Ground-state bootstrap of a Kerr oscillator with three- and four-photon driving

A bosonic mode a has, with no cut-off on the number of quanta,
  H = a†²a² − 3a†a − 0.5(a†³ + a³) − 0.1(a†⁴ + a⁴).
Bound its lowest eigenvalue E₀ on both sides.

Bounds, including derived ones, are rounded outwards (lower ones down, upper ones up). Widths and growth factors come from the printed numbers.

Means are taken in a ground state, averaged over complex conjugation, so they are real. The equation of motion is
  [a, H] = −0.4a†³ + 2a†a² − 1.5a†² − 3a
For y(m, n) = ⟨a†ᵐaⁿ⟩, stationarity is the recursion
  0.4n y(m + 3, n − 1) + 2(m − n) y(m + 1, n + 1) − 0.4m y(m − 1, n + 3) + 1.5n y(m + 2, n − 1) − 1.5m y(m − 1, n + 2) + 0.6n(n − 1) y(m + 2, n − 2) + (m − n)(m + n − 4) y(m, n) − 0.6m(m − 1) y(m − 2, n + 2) + 1.5n(n − 1) y(m + 1, n − 2) − 1.5m(m − 1) y(m − 2, n + 1) + 0.4n(n − 2)(n − 1) y(m + 1, n − 3) − 0.4m(m − 2)(m − 1) y(m − 3, n + 1) + 0.5n(n − 2)(n − 1) y(m, n − 3) − 0.5m(m − 2)(m − 1) y(m − 3, n) + 0.1n(n − 3)(n − 2)(n − 1) y(m, n − 4) − 0.1m(m − 3)(m − 2)(m − 1) y(m − 4, n) = 0
Some of its first cases, as ⟨[O, H]⟩ = 0, are
  O = a: −0.4⟨a³⟩ + 2⟨a†a²⟩ − 1.5⟨a²⟩ − 3⟨a⟩ = 0
  O = a²: 3.2⟨a†a³⟩ − 3⟨a†a²⟩ − 5.2⟨a²⟩ − 3⟨a⟩ = 0
  O = a†a²: 0.4⟨a⁵⟩ − 0.8⟨a†a⁴⟩ + 2⟨a†²a³⟩ + 1.5⟨a⁴⟩ − 3⟨a†a³⟩ − 1.2⟨a³⟩ − ⟨a†a²⟩ − 3⟨a²⟩ = 0
  O = a³: 6⟨a†a⁴⟩ − 1.2⟨a†²a³⟩ − 4.5⟨a†²a²⟩ − 3⟨a³⟩ − 3.6⟨a†a²⟩ − 9⟨a†a⟩ − 2.4⟨a⟩ − 3 = 0
No operator lowers the ground energy, so ⟨O†[H, O]⟩ ≥ 0:
  O = a: 0.4⟨a⁴⟩ − 2⟨a†²a²⟩ + 1.5⟨a³⟩ + 3⟨a†a⟩ ≥ 0
  O = a†: −0.4⟨a⁴⟩ + 2⟨a†²a²⟩ − 1.5⟨a³⟩ + ⟨a†a⟩ − 3 ≥ 0
  O = a†a: 1.6⟨a⁴⟩ + 4.5⟨a³⟩ ≥ 0
  O = a²: 0.8⟨a†a⁵⟩ − 4⟨a†³a³⟩ + 3⟨a†a⁴⟩ + 1.2⟨a⁴⟩ + 4⟨a†²a²⟩ + 3⟨a³⟩ ≥ 0
  O = a†²: −0.8⟨a†a⁵⟩ + 4⟨a†³a³⟩ − 3⟨a†a⁴⟩ − 2.8⟨a⁴⟩ + 20⟨a†²a²⟩ − 9⟨a³⟩ + 8⟨a†a⟩ − 8 ≥ 0

For a short certificate, H equals −9.6 + v†Gv, where the positive pivots of G's Gaussian elimination show that it is a sum of squares:
  v = (a², a†a, a†², a, a†, 1), G = [0.38174, 0.1215, −0.1, −0.07129, −0.4916, −0.2698; 0.1215, 0.576, −0.1215, 0.12759, −0.1897, −2.224; −0.1, −0.1215, 0.04226, −0.0084, 0.1334, 0.4289; −0.07129, 0.12759, −0.0084, 0.06366, 0.0839, −0.5532; −0.4916, −0.1897, 0.1334, 0.0839, 0.6393, 0.4761; −0.2698, −2.224, 0.4289, −0.5532, 0.4761, 8.87618], pivots ≈ 0.38, 0.54, 0.0011, 0.0047, 0.0034, 0.17
So E₀ ≥ −9.6.

By themselves, squares O†O with O above degree 2 add nothing, since their leading terms can't cancel. They count in the rows that impose both ⟨O†O⟩ ≥ 0 and ⟨O†[H, O]⟩ ≥ 0. The table has the least and greatest ⟨H⟩ that the constraints allow, for all O up to a degree, from exactly checked semidefinite duals. The width between them is relative to 0.358, the best upper bound's gain over the best coherent state, whose energy is about −7.266.

constraints | free moments | lower | upper | width | seconds
squares only | 8 | −9.383 | none | — | 0.02
both, degree 2 | 9 | −9.383 | −1.505 | 22 | 0.04
both, degree 3 | 12 | −7.755 | −2.856 | 14 | 0.07
both, degree 4 | 15 | −7.6257 | −5.043 | 7.2 | 0.1
both, degree 5 | 18 | −7.62364938 | −7.286 | 0.94 | 0.2
both, degree 6 | 21 | −7.623649233 | −7.623649232 | 2.8×10⁻⁹ | 0.6

A trial state with 70 oscillator states gives E₀ ≤ −7.623649232. With constraints left out at degree 5, each bound's distance from the opposite end of the best interval, [−7.623649233, −7.623649232], grows by the factor in brackets:

restriction | lower | upper
O above degree 2 only annihilates | −8.648 (×6.9×10⁶) | −1.552 (×18)
O above degree 2 has at most one creation operator | −8.491 (×5.9×10⁶) | −1.574 (×18)
⟨O†[H, O]⟩ ≥ 0 only to degree 4, stationarity kept | −7.6236515 (×15) | −6.810 (×2.4)
⟨O†O⟩ only to degree 4 | −7.6236542 (×34) | −6.724 (×2.7)

With ⟨H⟩ at most the trial state's energy, the constraints bound other means, beside uncertified values.

mean of | certified at degree 5 | an optimum with squares only
a†a | [3.62039, 3.62040] | 3.93
a†²a² | [13.63930, 13.63932] | 12.12
a† + a | [3.73949, 3.73950] | 1.50
a†² + a² | [7.13762, 7.13764] | 1.50

The best coherent state, rounded to a = 1.9, gives E₀ ≤ −7.263. The ratio ⟨a†²a²⟩/⟨a†a⟩² is in [1.0405, 1.0406], so the quanta are bunched.